26 spin-polarized electrons in a two-dimensional parabolic dot

N = 26 spin-polarized electrons have H = Σ½(pᵢ² + rᵢ²) + ΣV(rᵢⱼ) on ℝ², in oscillator units, with V = 2/r for each of 325 pair distances r. The ratio of the oscillator length to the effective Bohr radius is thus 2. E is the ground-state energy.

Bounds are rounded outwards (lower ones down, upper ones up), and the constants in the Onsager bound in the safe direction. Gaps come from the printed numbers.

Filling shells gives 1 × 1 + 2 × 2 + 3 × 3 + 4 × 4 + 5 × 5 + 6 × 6 + 5 × 7 = 126 for V = 0, of which 125 is internal. Keeping fractions x of the internal kinetic energy and y of the trap leaves 125√(xy).

Tangent: convexity in r² gives 1/r ≥ 3/(2 × 4.25) − r²/(2 × 4.25³). Over 325 pairs that uses 26 × 2/4.25³ = 0.67739 of the trap, so E ≥ 1 + 125√0.32261 + 975/4.25, at least 301.41.

Pairs: give them 0.05 of the kinetic energy and 0.7 of the trap, as 0.1p²/26 + 0.7r²/52 + 2/r each. Its levels are certified to be at least 0.7263 in odd states. So E ≥ 1 + 125√(0.95 × 0.3) + 325 × 0.7263 ≥ 303.77. Giving them everything, as Hall and Post do, yields 285.60.

Onsager: centre a countercharge 26 on the centre of mass, ρ = 0, with surface density ∝ √(5.5² − ρ²). In the plane its potential is at least 19.5π(1 − ρ²/60.5)/5.5, and its self-energy is 202.8π/5.5. Spreading each electron on a sphere of radius 5.5/√78 costs at most √78/5.5. As field energy is positive, ΣV + 0.736422 × ½Σρᵢ² ≥ 2 × (173.7586 − 41.7502) up to rounding, so E ≥ 1 + 125√0.263578 + 264.0168, at least 329.19.

From above, average the C(7, 5) determinants of least quanta at internal frequency Ω. By relative quanta q, with 1/r in units of √(πΩ/2):
q | pairs | ⟨1/r⟩ | product
1 | 5491/64 | 1/2 | 42.898
3 | 3001/32 | 3/8 | 35.168
5 | 2359/32 | 5/16 | 23.037
7 | 731/16 | 35/128 | 12.493
9 | 1335/64 | 63/256 | 5.133
11 | 165/32 | 231/1024 | 1.163
The sum is 119.892, so the energy is 1 + 62.5(Ω + 1/Ω) + 300.525√Ω, and Ω = 0.47 gives E ≤ 369.39.

Relative to the shift 369.39 − 126, the gaps are 28% for the tangent, 27% for pairs and 17% for Onsager, so 329.19 ≤ E ≤ 369.39.

For other N:
N | free | tangent point | tangent bound | radius | Onsager | Ω | upper
13 | 45 | 3.45 | 95.47 | 4.6 | 96.36 | 0.53 | 112.98
25 | 119 | 4.2 | 282.56 | 5.45 | 307.36 | 0.47 | 345.68
27 | 133 | 4.3 | 320.64 | 5.55 | 351.57 | 0.47 | 393.64
52 | 355 | 5.2 | 946.62 | 6.75 | 1100.79 | 0.42 | 1195.58